Rotating before bounding: the transverse-field Ising model on two triangles that share a side

Each site has a spin ½ with Pauli matrices X, Y, Z, and a string is a product of these. Enclose the lowest eigenvalue E₀ of
  (a) H = −4Z₁Z₂ − 4Z₁Z₃ − 4Z₂Z₃ − 4Z₂Z₄ − 4Z₃Z₄ − 4X₁ − 3X₂ − 3X₃ − 4X₄
  (b) H = Z₁Z₂ + Z₁Z₃ + 2Z₂Z₃ + Z₂Z₄ + Z₃Z₄ − 3X₁ − 5X₂ − 5X₃ − X₄
  (c) H = −Z₁Z₂ − Z₁Z₃ − Z₂Z₃ − Z₂Z₄ − Z₃Z₄ − 2X₁ − 2X₂ − 2X₃ − 2X₄

Bounds, including intermediate ones, are rounded outwards (lower ones down, upper ones up). Percentages come from the rounded numbers as printed.

(a) A sum Σ aP of mutually anticommuting strings squares to Σ a², so it is at least −√(Σ a²). Splitting the terms into such groups,
  −4X₁ − 4Z₁Z₂ ≥ −√(16 + 16) = −4√2
  −3X₂ − 4Z₂Z₃ ≥ −√(9 + 16) = −5
  −3X₃ − 4Z₁Z₃ ≥ −√(9 + 16) = −5
  −4X₄ − 4Z₂Z₄ ≥ −√(16 + 16) = −4√2
  −4Z₃Z₄ ≥ −4
and E₀ ≥ −14 − 8√2 ≥ −25.3138.

A unitary U = exp(iθG/2) keeps the spectrum but changes this bound, so G and θ can be chosen to improve it. A string P that anticommutes with G becomes U†PU = cP + i·sPG, where c = cos θ and s = sin θ. G = Y₁Z₃ with c = 0.6, s = −0.8 sends
  −4Z₁Z₂ → −2.4Z₁Z₂ + 3.2X₁Z₂Z₃, −4Z₁Z₃ → −2.4Z₁Z₃ + 3.2X₁, −4X₁ → −2.4X₁ − 3.2Z₁Z₃, −3X₃ → −1.8X₃ + 2.4Y₁Y₃
and gives H′ = −2.4Z₁Z₂ + 3.2X₁Z₂Z₃ − 5.6Z₁Z₃ + 0.8X₁ − 4Z₂Z₃ − 4Z₂Z₄ − 4Z₃Z₄ − 3X₂ − 1.8X₃ + 2.4Y₁Y₃ − 4X₄.
G = Z₃Y₄ with c = 0.6, s = −0.8 sends
  −4Z₂Z₄ → −2.4Z₂Z₄ + 3.2Z₂Z₃X₄, −4Z₃Z₄ → −2.4Z₃Z₄ + 3.2X₄, −1.8X₃ → −1.08X₃ + 1.44Y₃Y₄, 2.4Y₁Y₃ → 1.44Y₁Y₃ + 1.92Y₁X₃Y₄, −4X₄ → −2.4X₄ − 3.2Z₃Z₄
and gives H″ = −2.4Z₁Z₂ + 3.2X₁Z₂Z₃ − 5.6Z₁Z₃ + 0.8X₁ − 4Z₂Z₃ − 2.4Z₂Z₄ + 3.2Z₂Z₃X₄ − 5.6Z₃Z₄ + 0.8X₄ − 3X₂ − 1.08X₃ + 1.44Y₃Y₄ + 1.44Y₁Y₃ + 1.92Y₁X₃Y₄.

Grouping again,
  0.8X₁ − 2.4Z₁Z₂ ≥ −2.53
  −3X₂ − 4Z₂Z₃ ≥ −5
  −1.08X₃ − 5.6Z₁Z₃ + 3.2X₁Z₂Z₃ + 1.44Y₃Y₄ ≥ −6.697
  1.44Y₁Y₃ + 3.2Z₂Z₃X₄ − 5.6Z₃Z₄ ≥ −6.609
  0.8X₄ − 2.4Z₂Z₄ + 1.92Y₁X₃Y₄ ≥ −3.176
so E₀ ≥ −24.012.

For an upper bound, use the original H and take these blocks side by side (unnormalized, with Z = 1 on ↑):
  |↑⟩ + 4|↓⟩ on site 1, with ⟨X₁⟩ = 8/17, ⟨Z₁⟩ = −15/17
  |↑↓⟩ + |↓↑⟩ + 7|↓↓⟩ on sites 2 and 3, with ⟨X₂⟩ = ⟨X₃⟩ = 14/51, ⟨Z₂⟩ = ⟨Z₃⟩ = −49/51, ⟨Z₂Z₃⟩ = 47/51
  |↑⟩ + 4|↓⟩ on site 4, with ⟨X₄⟩ = 8/17, ⟨Z₄⟩ = −15/17
A term's mean is the product of its parts' means in the blocks. This gives ⟨H⟩ = −4·(−15/17)·(−49/51) − 4·(−15/17)·(−49/51) − 4·(47/51) − 4·(−49/51)·(−15/17) − 4·(−49/51)·(−15/17) − 4·(8/17) − 3·(14/51) − 3·(14/51) − 4·(8/17) ≤ −22.6620.

Hence −24.012 ≤ E₀ ≤ −22.6620, a gap of 6.0% of the trial energy's depth below the spectrum's mean (at 0). Numerically (uncertified) E₀ ≈ −22.9953, so the lower bound has 75% of the slack.

(b) Grouping the terms,
  −3X₁ + Z₁Z₂ ≥ −√(9 + 1) = −√10
  −5X₂ + 2Z₂Z₃ ≥ −√(25 + 4) = −√29
  −5X₃ + Z₁Z₃ ≥ −√(25 + 1) = −√26
  −X₄ + Z₂Z₄ ≥ −√(1 + 1) = −√2
  Z₃Z₄ ≥ −1
and E₀ ≥ −1 − √2 − √10 − √26 − √29 ≥ −16.0607.

G = Y₁Z₂ with c = 0.96, s = −0.28 sends
  Z₁Z₂ → 0.96Z₁Z₂ − 0.28X₁, Z₁Z₃ → 0.96Z₁Z₃ − 0.28X₁Z₂Z₃, −3X₁ → −2.88X₁ − 0.84Z₁Z₂, −5X₂ → −4.8X₂ + 1.4Y₁Y₂
and gives H′ = 0.12Z₁Z₂ − 3.16X₁ + 0.96Z₁Z₃ − 0.28X₁Z₂Z₃ + 2Z₂Z₃ + Z₂Z₄ + Z₃Z₄ − 4.8X₂ + 1.4Y₁Y₂ − 5X₃ − X₄.

Grouping again,
  −3.16X₁ + 0.96Z₁Z₃ ≥ −3.303
  −4.8X₂ + 1.4Y₁Y₂ + 2Z₂Z₃ ≥ −5.386
  0.12Z₁Z₂ − 0.28X₁Z₂Z₃ ≥ −0.305
  −5X₃ + Z₃Z₄ ≥ −5.1
  −X₄ + Z₂Z₄ ≥ −1.415
so E₀ ≥ −15.509.

For an upper bound, use the original H and take these blocks side by side:
  |↑⟩ + |↓⟩ on site 1, with ⟨X₁⟩ = 1, ⟨Z₁⟩ = 0
  2|↑↑↑⟩ + 3|↑↑↓⟩ + 3|↑↓↑⟩ + 3|↑↓↓⟩ + 3|↓↑↑⟩ + 3|↓↑↓⟩ + 3|↓↓↑⟩ + 2|↓↓↓⟩ on sites 2, 3 and 4, with ⟨X₂⟩ = ⟨X₃⟩ = ⟨X₄⟩ = 30/31, ⟨Z₂⟩ = ⟨Z₃⟩ = 0, ⟨Z₂Z₃⟩ = ⟨Z₂Z₄⟩ = ⟨Z₃Z₄⟩ = −5/31
This gives ⟨H⟩ = 2·(−5/31) − 5/31 − 5/31 − 3 − 5·(30/31) − 5·(30/31) − 30/31 = −443/31 ≤ −14.2903.

Hence −15.509 ≤ E₀ ≤ −14.2903, a gap of 8.5% of the trial energy's depth below the spectrum's mean (at 0). Numerically E₀ ≈ −14.4072, so the lower bound has 90% of the slack.

(c) Grouping the terms,
  −2X₁ − Z₁Z₂ ≥ −√(4 + 1) = −√5
  −2X₂ − Z₂Z₃ ≥ −√(4 + 1) = −√5
  −2X₃ − Z₁Z₃ ≥ −√(4 + 1) = −√5
  −2X₄ − Z₂Z₄ ≥ −√(4 + 1) = −√5
  −Z₃Z₄ ≥ −1
and E₀ ≥ −1 − 4√5 ≥ −9.9443.

G = Y₁Z₃ with c = 0.96, s = 0.28 sends
  −Z₁Z₂ → −0.96Z₁Z₂ − 0.28X₁Z₂Z₃, −Z₁Z₃ → −0.96Z₁Z₃ − 0.28X₁, −2X₁ → −1.92X₁ + 0.56Z₁Z₃, −2X₃ → −1.92X₃ − 0.56Y₁Y₃
and gives H′ = −0.96Z₁Z₂ − 0.28X₁Z₂Z₃ − 0.4Z₁Z₃ − 2.2X₁ − Z₂Z₃ − Z₂Z₄ − Z₃Z₄ − 2X₂ − 1.92X₃ − 0.56Y₁Y₃ − 2X₄.

Grouping again,
  −2.2X₁ − 0.96Z₁Z₂ − 0.56Y₁Y₃ ≥ −2.465
  −2X₂ − Z₂Z₃ ≥ −2.237
  −1.92X₃ − Z₃Z₄ ≥ −2.165
  −0.4Z₁Z₃ − 0.28X₁Z₂Z₃ ≥ −0.489
  −2X₄ − Z₂Z₄ ≥ −2.237
so E₀ ≥ −9.593.

For an upper bound, use the original H and start from the state with X₁ = X₂ = X₃ = X₄ = 1. Apply U in turn for
  G = Z₃Y₄, c₁ = 24/25, s₁ = 7/25
  G = Y₂Z₃, c₂ = 24/25, s₂ = 7/25
  G = Y₁Z₃, c₃ = 24/25, s₃ = 7/25
  G = Y₂Z₄, c₄ = 24/25, s₄ = 7/25
Only products of the fixed strings have nonzero means in the starting state, so ⟨Z₁Z₂⟩ = s₂s₃c₄ + s₁c₂s₃s₄ = 37632/390625, ⟨Z₁Z₃⟩ = s₃ = 7/25, ⟨Z₂Z₃⟩ = s₂c₄ + s₁c₂s₄ = 5376/15625, ⟨Z₂Z₄⟩ = s₁s₂c₄ + c₂s₄ = 5376/15625, ⟨Z₃Z₄⟩ = s₁ = 7/25, ⟨X₁⟩ = c₃ = 24/25, ⟨X₂⟩ = c₂c₄ − s₁s₂s₄ = 14057/15625, ⟨X₃⟩ = c₁c₂c₃ = 13824/15625, ⟨X₄⟩ = c₁c₄ = 576/625. This gives ⟨H⟩ = −37632/390625 − 7/25 − 5376/15625 − 5376/15625 − 7/25 − 2·(24/25) − 2·(14057/15625) − 2·(13824/15625) − 2·(576/625) ≤ −8.6764.

Hence −9.593 ≤ E₀ ≤ −8.6764, a gap of 11% of the trial energy's depth below the spectrum's mean (at 0). Numerically E₀ ≈ −8.8570, so the lower bound has 80% of the slack.